Closing the window from above

Example 1: SiF⁻ at 1.37 Å (triplet), in cc-pVDZ

SiF⁻, with its nuclei 1.37 Å apart along z. We keep 12 electrons in 26 localized ROHF/cc-pVDZ orbitals of the triplet, and freeze 12 core electrons. Filled in Hartree–Fock: 1 = s(Si), 2 = σ(Si–F), 3 = sp(F), 4 = px(F), 5 = py(F). Half filled: 6 = px(Si), 7 = py(Si). Empty: 8 = σ*(Si–F). Outer (empty, and beyond the valence shells): 9–17 = s, px, py, pz, dxy, dyz, dz², dxz, dx²−y² on Si; 18–26 = s, px, py, pz, dxy, dyz, dz², dxz, dx²−y² on F.

H is the Hamiltonian in these orbitals, defined by its integrals rounded to doubles, and E₀ is its lowest triplet energy, in this finite basis and not the continuum. Energies are in millihartree, measured from the Hartree–Fock energy, rounded to −388.25489 hartree. Hartree–Fock means the solution that our iterations reach, which need not be the lowest. Bounds are proved, rounding errors included, and other numbers are only computed. The bounds are rounded outwards, and the windows between them come from the printed numbers. A solve can stop short of its optimum, usually by under 0.1 millihartree, so two solves of the same program can differ slightly.

The energy of any triplet is an upper bound on E₀. There are C(26,7)·C(26,5) ≈ 4.3×10¹⁰ determinants with S_z = 1, so we use selected configuration interaction. It repeatedly adds the configurations with the largest second-order energy per determinant, and diagonalizes again. A configuration holds every determinant with given orbital occupations, so the spin can be made exact. We then round the coefficients to integers that keep it exact, and sum the density matrices in integer arithmetic.

To gauge the correlation, we look at some of the strongest pair excitations, which move both electrons of a filled orbital i to an empty one a. Each couples to Hartree–Fock by K = (ia|ia) and lies Δ above it, so mixing in that one alone changes the energy by Δ/2 − √(Δ²/4 + K²).
Pair excitations: px(F) → outer px(F) has K = 160 and Δ = 3527, which give −7.2; sp(F) → outer pz(F) has K = 134 and Δ = 3953, which give −4.5; sp(F) → outer dz²(F) has K = 146 and Δ = 8460, which give −2.5; s(Si) → σ*(Si–F) has K = 48 and Δ = 1180, which give −1.9; px(F) → outer dxy(F) has K = 124 and Δ = 7961, which give −1.9; px(F) → outer dxz(F) has K = 123 and Δ = 8017, which give −1.9; sp(F) → outer dyz(F) has K = 121 and Δ = 8426, which give −1.7.

How fast the energy converges depends on the orbitals, so we try several kinds at equal size, drop the worst as we go, and grow the rest. Canonical orbitals diagonalize the Fock matrix, and MP2 natural orbitals diagonalize MP2's density matrix, in both cases without mixing orbitals of different Hartree–Fock occupation. The plain natural orbitals diagonalize the whole one-electron density matrix from a rough solve of the lower-bound program in the row “T2′ in full” below. We first grow two or more small pilot states, from starting points that the rough solve suggests. In each kind of orbitals we then start from the configurations nearest the occupations of the most promising pilot. If those configurations hold more than one low state, we try up to five and keep the best. The correction is that of second-order perturbation theory, and is no bound. Where a second-order correction has too many terms to sum, we estimate it from a random sample of them.

With about 2,000 determinants:
orbitals | weight of the leading configuration | E₀ ≤ | correction | their sum
canonical | 0.93 | −227.54 | −38.75 | −266.29
MP2 natural | 0.93 | −227.57 | −37.78 | −265.35
natural | 0.93 | −230.23 | −39.89 | −270.12
localized | 0.93 | −228.84 | −35.86 | −264.70

With about 10,000 determinants:
orbitals | weight of the leading configuration | E₀ ≤ | correction | their sum
canonical | 0.92 | −251.62 | −16.65 | −268.27
MP2 natural | 0.92 | −252.39 | −15.63 | −268.02
natural | 0.92 | −252.40 | −16.02 | −268.42
localized | 0.92 | −251.97 | −15.52 | −267.49
We drop the canonical orbitals.

With about 40,000 determinants:
orbitals | weight of the leading configuration | E₀ ≤ | correction | their sum
MP2 natural | 0.92 | −259.23 | −9.55 | −268.78
natural | 0.92 | −259.51 | −8.95 | −268.46
localized | 0.92 | −258.72 | −9.23 | −267.95
We drop the localized orbitals.

With about 200,000 determinants:
orbitals | weight of the leading configuration | E₀ ≤ | correction | their sum
MP2 natural | 0.91 | −264.44 | −4.17 | −268.61
natural | 0.91 | −264.70 | −3.73 | −268.43

With about 1 million determinants:
orbitals | weight of the leading configuration | E₀ ≤ | correction | their sum
MP2 natural | 0.91 | −267.45 | −1.29 | −268.74
natural | 0.91 | −267.52 | −1.22 | −268.74

With about 3 million determinants:
orbitals | weight of the leading configuration | E₀ ≤ | correction | their sum
MP2 natural | 0.90 | −268.23 | −0.52 | −268.75
natural | 0.91 | −268.25 | −0.50 | −268.75

The best is −268.25, in natural orbitals. Extrapolating their last two energies linearly to zero correction suggests E₀ ≈ −268.25 − 0.50·0.73/0.72 = −268.76.

To see which configurations matter, we also grow a small state in the localized orbitals. It starts in the same way, but from the occupations of the best state in the last table. With about 25,000 determinants it gives E₀ ≤ −256.69, and second-order perturbation theory would lower its energy by 11.1. Here are some of its leading configurations, listing at most twelve double excitations, where ² marks two electrons.
configuration | weight
Hartree–Fock | 0.92
s(Si) → outer dx²−y²(Si) | 0.0063
s(Si), py(Si) → px(Si), outer dxy(Si) | 0.0032
s(Si)² → σ*(Si–F)² | 0.0024
s(Si) → outer dz²(Si) | 0.0023
px(F), py(F) → outer px(F), outer py(F) | 0.0021
s(Si) → σ*(Si–F) | 0.0016
sp(F), px(F) → outer px(F), outer pz(F) | 0.0016
s(Si), px(Si) → outer s(Si), outer px(Si) | 0.0015
s(Si), py(Si) → σ*(Si–F), outer dyz(Si) | 0.0015
px(Si), py(Si) → outer dxy(Si), outer dx²−y²(Si) | 0.0014
py(F)² → outer py(F)² | 0.0013
s(Si)² → σ*(Si–F), outer dz²(Si) | 0.0012
By the number of electrons moved from their Hartree–Fock orbitals:
electrons moved | determinants | weight
0 | 1 | 0.9180
1 | 146 | 0.0121
2 | 8,400 | 0.0682
3 | 5,700 | 7.5×10⁻⁴
4 | 11,000 | 9.4×10⁻⁴
6 | 1 | 7.8×10⁻⁸

Only a lower bound can prove how near we are to E₀.

A lower bound L comes from a semidefinite program that writes H − L as a sum of squares, plus terms that vanish at this electron number and spin. The P, Q and G conditions supply the squares O†O in which O is a sum of terms a_p a_q (P), of terms a†_p a†_q (Q), or of terms a†_p a_q and a constant (G). The T2′ condition supplies (C + u)†(C + u) + (C + v)(C + v)†, whose three-body parts cancel. Here C is a sum of cubic terms a†_p a_q a_r, and u and v are sums of single annihilators. The T1 condition supplies C†C + CC† with C a sum of terms a_p a_q a_r. We take the state with S_z = S, and call cubic terms doublet or quartet as they change S_z by ½ or 3/2. The quartet part of T2′ has no u or v, so it is plain T2. The dual program minimizes the energy over one- and two-electron density matrices that give the vanishing terms a zero mean and no allowed square a negative one. No real state need have these relaxed density matrices. A square's mean is a quadratic form in its coefficients, so each condition says that this form's matrix has no negative eigenvalue. To write it, we normal-order the terms with respect to Hartree–Fock, and count distinct products of spin-orbital operators as orthonormal.

In the tables of lower bounds, each row adds its own conditions to P, Q and G. T2′ there means its doublet part. Before the bound comes the lowest eigenvalue of the added matrix at the relaxed density matrices of P, Q and G, in thousandths. A negative eigenvalue is a violation, and any above −0.05 is shown as 0.
conditions | T2′ triples | lowest eigenvalue | E₀ ≥ | window
P, Q and G alone | 0 | – | −330.15 | 61.90
T1 | – | −6.3 | −321.82 | 53.57
T2 quartet | – | −5.7 | −312.25 | 44.00
T2′ in full | 17576 | −27.3 | −270.08 | 1.83
So −270.08 ≤ E₀ ≤ −268.25. If the extrapolation is right, 0.51 of that window is the trial state's error and 1.32 the lower bound's.

Example 2: NF⁺ at 1.40 Å (doublet), in cc-pVDZ

The definitions and methods carry over from above, with every symbol now referring to this example.

NF⁺, with its nuclei 1.40 Å apart along z. We keep 11 electrons in 26 localized ROHF/cc-pVDZ orbitals of the doublet, and freeze 4 core electrons. Filled in Hartree–Fock: 1 = s(N), 2 = σ(N–F), 3 = s(F), 4 = px(F), 5 = py(F). Half filled: 6 = px(N). Empty: 7 = py(N), 8 = σ*(N–F). Outer (empty, and beyond the valence shells): 9–17 = s, px, py, pz, dxy, dyz, dz², dxz, dx²−y² on N; 18–26 = s, px, py, pz, dxy, dyz, dz², dxz, dx²−y² on F.

H is the Hamiltonian in these orbitals, defined by its integrals rounded to doubles, and E₀ is its lowest doublet energy, in this finite basis and not the continuum. Energies are in millihartree, measured from the Hartree–Fock energy, rounded to −153.27085 hartree.

The energy of any doublet is an upper bound on E₀. There are C(26,6)·C(26,5) ≈ 1.5×10¹⁰ determinants with S_z = 0.5, so we use selected configuration interaction.

Pair excitations: σ(N–F) → σ*(N–F) has K = 230 and Δ = 1684, which give −30.8; s(N) → py(N) has K = 127 and Δ = 965, which give −16.4; px(F) → outer px(F) has K = 160 and Δ = 3456, which give −7.4; py(F) → outer py(F) has K = 152 and Δ = 3417, which give −6.7; py(F) → py(N) has K = 84 and Δ = 1324, which give −5.3.

With about 2,000 determinants:
orbitals | weight of the leading configuration | E₀ ≤ | correction | their sum
canonical | 0.84 | −300.19 | −62.75 | −362.94
MP2 natural | 0.73 | −292.63 | −66.18 | −358.81
natural | 0.89 | −312.36 | −54.05 | −366.41
localized | 0.85 | −317.51 | −46.43 | −363.94

With about 10,000 determinants:
orbitals | weight of the leading configuration | E₀ ≤ | correction | their sum
canonical | 0.79 | −339.38 | −28.53 | −367.91
MP2 natural | 0.68 | −338.02 | −27.87 | −365.89
natural | 0.87 | −346.38 | −23.25 | −369.63
localized | 0.79 | −347.45 | −21.02 | −368.47
We drop the MP2 natural orbitals.

With about 50,000 determinants:
orbitals | weight of the leading configuration | E₀ ≤ | correction | their sum
canonical | 0.75 | −356.12 | −13.13 | −369.25
natural | 0.85 | −359.01 | −10.66 | −369.67
localized | 0.76 | −360.09 | −8.87 | −368.96
We drop the canonical orbitals.

With about 300,000 determinants:
orbitals | weight of the leading configuration | E₀ ≤ | correction | their sum
natural | 0.84 | −365.75 | −3.63 | −369.38
localized | 0.75 | −366.64 | −2.54 | −369.18

With about 2 million determinants:
orbitals | weight of the leading configuration | E₀ ≤ | correction | their sum
natural | 0.84 | −368.68 | −0.64 | −369.32
localized | 0.74 | −368.85 | −0.46 | −369.31

The best is −368.85, in localized orbitals. Extrapolating their last two energies linearly to zero correction suggests E₀ ≈ −368.85 − 0.46·2.21/2.08 = −369.34.

To see which configurations matter, we also grow a small state in the localized orbitals. With about 25,000 determinants it gives E₀ ≤ −355.73, and second-order perturbation theory would lower its energy by 12.0. Here are some of its leading configurations, listing at most twelve double excitations, where ² marks two electrons.
configuration | weight
px(N) → py(N) | 0.77
px(F) → py(N) | 0.097
σ(N–F), px(F) → py(N), σ*(N–F) | 0.024
s(N)² → px(N), py(N) | 0.010
σ(N–F)², px(N) → py(N), σ*(N–F)² | 0.0094
px(F), py(F) → py(N)² | 0.0062
σ(N–F), py(F), px(N) → py(N)², σ*(N–F) | 0.0055
s(N), px(F) → py(N), σ*(N–F) | 0.0045
px(F)² → px(N), py(N) | 0.0042
px(N) → outer py(N) | 0.0020
σ(N–F), px(N) → py(N), σ*(N–F) | 0.0018
s(F), px(F) → py(N), σ*(N–F) | 0.0017
s(N), px(N) → py(N), σ*(N–F) | 0.0016
py(F), px(N) → py(N)² | 0.0015
px(F), py(F), px(N) → py(N), outer px(F), outer py(F) | 0.0015
s(N)², px(N) → py(N), σ*(N–F)² | 0.0015
s(N) → outer dxy(N) | 0.0014
px(F)² → py(N), outer px(F) | 0.0013
s(N), px(N) → py(N), outer dx²−y²(N) | 0.0013
By the number of electrons moved from their Hartree–Fock orbitals:
electrons moved | determinants | weight
1 | 45 | 0.8689
2 | 1,800 | 0.0749
3 | 11,000 | 0.0521
4 | 8,900 | 0.0034
5 | 3,700 | 7.0×10⁻⁴
6 | 64 | 7.5×10⁻⁶
7 | 4 | 6.1×10⁻⁷

Only a lower bound can prove how near we are to E₀.

In the tables of lower bounds, each row adds its own conditions to P, Q and G. Before the bound comes the lowest eigenvalue of the added matrix at the relaxed density matrices of P, Q and G (in the last row, of T1 and the T2 quartet at those of T2′), in thousandths.
conditions | T2′ triples | lowest eigenvalue | E₀ ≥ | window
P, Q and G alone | 0 | – | −471.15 | 102.30
T1 | – | −18.0 | −461.09 | 92.24
T2′ in full | 17576 | −37.2 | −375.97 | 7.12
T2′, T1 and the T2 quartet | – | −1.3 | −375.45 | 6.60
So −375.45 ≤ E₀ ≤ −368.85. If the extrapolation is right, 0.49 of that window is the trial state's error and 6.11 the lower bound's.

Example 3: OF at 1.70 Å (doublet), in cc-pVDZ

The definitions and methods carry over from above, with every symbol now referring to this example.

OF, with its nuclei 1.70 Å apart along z. We keep 13 electrons in 26 localized ROHF/cc-pVDZ orbitals of the doublet, and freeze 4 core electrons. Filled in Hartree–Fock: 1 = s(O), 2 = px(O), 3 = σ(O–F), 4 = s(F), 5 = py(F), 6 = px(F). Half filled: 7 = py(O). Empty: 8 = σ*(O–F). Outer (empty, and beyond the valence shells): 9–17 = s, px, py, pz, dxy, dyz, dz², dxz, dx²−y² on O; 18–26 = s, px, py, pz, dxy, dyz, dz², dxz, dx²−y² on F.

H is the Hamiltonian in these orbitals, defined by its integrals rounded to doubles, and E₀ is its lowest doublet energy, in this finite basis and not the continuum. Energies are in millihartree, measured from the Hartree–Fock energy, rounded to −174.06872 hartree.

The energy of any doublet is an upper bound on E₀. There are C(26,7)·C(26,6) ≈ 1.5×10¹¹ determinants with S_z = 0.5, so we use selected configuration interaction.

Pair excitations: σ(O–F) → σ*(O–F) has K = 248 and Δ = 773, which give −72.7; px(F) → outer px(F) has K = 178 and Δ = 3196, which give −9.9; py(F) → outer py(F) has K = 176 and Δ = 3201, which give −9.6; px(O) → outer px(O) has K = 152 and Δ = 2587, which give −8.9; s(O) → σ*(O–F) has K = 94 and Δ = 1880, which give −4.7; s(F) → outer s(F) has K = 121 and Δ = 5910, which give −2.5.

With about 3,000 determinants:
orbitals | weight of the leading configuration | E₀ ≤ | correction | their sum
canonical | 0.85 | −364.06 | −38.29 | −402.35
MP2 natural | 0.86 | −362.82 | −38.13 | −400.95
natural | 0.86 | −364.92 | −39.56 | −404.48
localized | 0.85 | −377.51 | −26.40 | −403.91

With about 10,000 determinants:
orbitals | weight of the leading configuration | E₀ ≤ | correction | their sum
canonical | 0.83 | −383.65 | −20.49 | −404.14
MP2 natural | 0.83 | −384.51 | −20.54 | −405.05
natural | 0.84 | −385.85 | −20.91 | −406.76
localized | 0.82 | −389.81 | −15.31 | −405.12
We drop the canonical orbitals.

With about 50,000 determinants:
orbitals | weight of the leading configuration | E₀ ≤ | correction | their sum
MP2 natural | 0.82 | −394.54 | −11.39 | −405.93
natural | 0.82 | −395.61 | −10.07 | −405.68
localized | 0.81 | −399.42 | −6.20 | −405.62
We drop the MP2 natural orbitals.

With about 200,000 determinants:
orbitals | weight of the leading configuration | E₀ ≤ | correction | their sum
natural | 0.82 | −400.81 | −5.13 | −405.94
localized | 0.80 | −403.72 | −2.25 | −405.97

With about 800,000 determinants:
orbitals | weight of the leading configuration | E₀ ≤ | correction | their sum
natural | 0.82 | −404.08 | −2.03 | −406.11
localized | 0.80 | −405.30 | −0.80 | −406.10

With about 3 million determinants:
orbitals | weight of the leading configuration | E₀ ≤ | correction | their sum
natural | 0.82 | −405.48 | −0.63 | −406.11
localized | 0.80 | −405.84 | −0.26 | −406.10

The best is −405.84, in localized orbitals. Extrapolating their last two energies linearly to zero correction suggests E₀ ≈ −405.84 − 0.26·0.54/0.54 = −406.10.

To see which configurations matter, we also grow a small state in the localized orbitals. With about 25,000 determinants it gives E₀ ≤ −395.67, and second-order perturbation theory would lower its energy by 10.1. Here are some of its leading configurations, listing at most twelve double excitations, where ² marks two electrons.
configuration | weight
Hartree–Fock | 0.81
σ(O–F)² → σ*(O–F)² | 0.073
σ(O–F) → σ*(O–F) | 0.021
py(F) → py(O) | 0.0064
σ(O–F), py(F) → py(O), σ*(O–F) | 0.0055
s(O), σ(O–F) → σ*(O–F)² | 0.0043
σ(O–F), s(F) → σ*(O–F)² | 0.0040
py(F), px(F) → outer px(F), outer py(F) | 0.0026
px(O), σ(O–F) → σ*(O–F), outer px(O) | 0.0023
px(O)² → outer px(O)² | 0.0021
s(O), px(O) → outer s(O), outer px(O) | 0.0018
σ(O–F), px(F) → σ*(O–F), outer px(F) | 0.0018
σ(O–F), py(F) → σ*(O–F), outer py(F) | 0.0017
By the number of electrons moved from their Hartree–Fock orbitals:
electrons moved | determinants | weight
0 | 1 | 0.8149
1 | 113 | 0.0344
2 | 5,000 | 0.1421
3 | 7,100 | 0.0042
4 | 12,000 | 0.0043
5 | 357 | 3.5×10⁻⁵
6 | 185 | 2.3×10⁻⁵

Only a lower bound can prove how near we are to E₀.

In the tables of lower bounds, each row adds its own conditions to P, Q and G. Before the bound comes the lowest eigenvalue of the added matrix at the relaxed density matrices of P, Q and G, in thousandths.
conditions | T2′ triples | lowest eigenvalue | E₀ ≥ | window
P, Q and G alone | 0 | – | −518.50 | 112.66
T1 | – | −20.2 | −508.74 | 102.90
T2 quartet | – | −27.1 | −493.24 | 87.40
T2′ in full | 17576 | −46.5 | −411.54 | 5.70
So −411.54 ≤ E₀ ≤ −405.84. If the extrapolation is right, 0.26 of that window is the trial state's error and 5.44 the lower bound's.

Example 4: SeF at 3.75 Å (doublet), in 6-311G

The definitions and methods carry over from above, with every symbol now referring to this example.

SeF, with its nuclei 3.75 Å apart along z. We keep 13 electrons in 37 localized ROHF/6-311G orbitals of the doublet, and freeze 30 core electrons. Filled in Hartree–Fock: 1 = s(Se), 2 = px(Se), 3 = σ(Se–F), 4 = s(F), 5 = py(F), 6 = px(F). Half filled: 7 = py(Se). Empty: 8 = σ*(Se–F). Outer (empty, and beyond the valence shells): 9–29 = s, s′, s′′, s′′′, px, py, pz, px′, py′, pz′, px′′, py′′, pz′′, px′′′, py′′′, pz′′′, dxy, dyz, dz², dxz, dx²−y² on Se; 30–37 = s, s′, px, py, pz, px′, py′, pz′ on F.

H is the Hamiltonian in these orbitals, defined by its integrals rounded to doubles, and E₀ is its lowest doublet energy, in this finite basis and not the continuum. Energies are in millihartree, measured from the Hartree–Fock energy, rounded to −2498.95929 hartree.

The energy of any doublet is an upper bound on E₀. There are C(37,7)·C(37,6) ≈ 2.4×10¹³ determinants with S_z = 0.5, so we use selected configuration interaction.

Pair excitations: σ(Se–F) → σ*(Se–F) has K = 183 and Δ = 297, which give −87.2; s(Se) → σ*(Se–F) has K = 71 and Δ = 1069, which give −4.7; py(F) → outer py(F) has K = 109 and Δ = 3598, which give −3.3; px(F) → outer px′(F) has K = 194 and Δ = 12386, which give −3.0; px(Se) → σ*(Se–F) has K = 19 and Δ = 120, which give −2.9; s(F) → outer s(F) has K = 113 and Δ = 5444, which give −2.3.

The atom-centred orbitals are the localized ones, but with those that are far from both full and empty recombined to lie on single atoms as nearly as they can.

With about 4,000 determinants:
orbitals | weight of the leading configuration | E₀ ≤ | correction | their sum
canonical | 0.37 | −333.62 | −11.76 | −345.38
MP2 natural | 0.72 | −329.95 | −16.41 | −346.36
natural | 0.95 | −338.19 | −8.54 | −346.73
localized | 0.68 | −313.88 | −8.84 | −322.72
atom-centred | 0.95 | −326.25 | −4.51 | −330.76

With about 20,000 determinants:
orbitals | weight of the leading configuration | E₀ ≤ | correction | their sum
canonical | 0.38 | −340.82 | −4.34 | −345.16
MP2 natural | 0.71 | −340.23 | −4.69 | −344.92
natural | 0.94 | −343.33 | −2.26 | −345.59
localized | 0.68 | −336.25 | −1.81 | −338.06
atom-centred | 0.95 | −338.74 | −1.11 | −339.85
We drop the localized orbitals.

With about 90,000 determinants:
orbitals | weight of the leading configuration | E₀ ≤ | correction | their sum
canonical | 0.38 | −343.62 | −1.65 | −345.27
MP2 natural | 0.71 | −343.59 | −1.24 | −344.83
natural | 0.94 | −344.75 | −0.61 | −345.36
atom-centred | 0.94 | −341.57 | −1.09 | −342.66
We drop the atom-centred orbitals.

With about 300,000 determinants:
orbitals | weight of the leading configuration | E₀ ≤ | correction | their sum
canonical | 0.38 | −344.67 | −0.61 | −345.28
MP2 natural | 0.71 | −344.60 | −0.53 | −345.13
natural | 0.94 | −345.12 | −0.23 | −345.35
We drop the MP2 natural orbitals.

With about 2 million determinants:
orbitals | weight of the leading configuration | E₀ ≤ | correction | their sum
canonical | 0.38 | −345.16 | −0.10 | −345.26
natural | 0.92 | −345.32 | −0.06 | −345.38

The best is −345.32, in natural orbitals. Extrapolating their last two energies linearly to zero correction suggests E₀ ≈ −345.32 − 0.06·0.20/0.17 = −345.39.

To see which configurations matter, we also grow a small state in the localized orbitals. With about 25,000 determinants it gives E₀ ≤ −337.37, and second-order perturbation theory would lower its energy by 1.7. Here are some of its leading configurations, listing at most twelve double excitations, where ² marks two electrons.
configuration | weight
σ(Se–F) → σ*(Se–F) | 0.37
Hartree–Fock | 0.33
σ(Se–F)² → σ*(Se–F)² | 0.24
σ(Se–F)² → σ*(Se–F), outer pz(F) | 0.0036
σ(Se–F) → outer pz(F) | 0.0029
px(Se), σ(Se–F) → σ*(Se–F), outer px(Se) | 0.0020
σ(Se–F) → outer pz(Se) | 0.0015
px(Se), σ(Se–F)² → σ*(Se–F)², outer px(Se) | 0.0011
σ(Se–F), py(F) → σ*(Se–F), outer py(F) | 0.0010
px(Se) → outer px(Se) | 9.6×10⁻⁴
σ(Se–F)² → σ*(Se–F), outer pz(Se) | 9.6×10⁻⁴
s(Se), σ(Se–F) → σ*(Se–F)² | 9.4×10⁻⁴
σ(Se–F), py(F), px(F) → σ*(Se–F), outer px(F), outer py(F) | 7.5×10⁻⁴
px(Se), σ(Se–F) → outer px(Se), outer pz(Se) | 7.1×10⁻⁴
σ(Se–F), s(F) → σ*(Se–F), outer s(F) | 6.7×10⁻⁴
py(F), px(F) → outer px(F), outer py(F) | 6.7×10⁻⁴
σ(Se–F), py(Se) → σ*(Se–F), outer py(Se) | 6.4×10⁻⁴
σ(Se–F)², py(F) → σ*(Se–F), outer py(F), outer pz(F) | 6.0×10⁻⁴
σ(Se–F), s(F), py(F) → σ*(Se–F), outer s(F), outer py(F) | 5.8×10⁻⁴
s(Se), σ(Se–F) → σ*(Se–F), outer s(Se) | 5.4×10⁻⁴
By the number of electrons moved from their Hartree–Fock orbitals:
electrons moved | determinants | weight
0 | 1 | 0.3265
1 | 165 | 0.3821
2 | 2,700 | 0.2697
3 | 7,200 | 0.0154
4 | 9,700 | 0.0061
5 | 4,500 | 1.4×10⁻⁴
6 | 692 | 2.1×10⁻⁵
7 | 9 | 2.2×10⁻⁷

Only a lower bound can prove how near we are to E₀.

In the tables of lower bounds, each row adds its own conditions to P, Q and G. Before the bound comes the lowest eigenvalue of the added matrix at the relaxed density matrices of P, Q and G, in thousandths.
conditions | T2′ triples | lowest eigenvalue | E₀ ≥ | window
P, Q and G alone | 0 | – | −396.68 | 51.36
T1 | – | −7.4 | −385.85 | 40.53
T2′ in full | 50653 | −27.3 | −356.22 | 10.90
So −356.22 ≤ E₀ ≤ −345.32. If the extrapolation is right, 0.07 of that window is the trial state's error and 10.83 the lower bound's.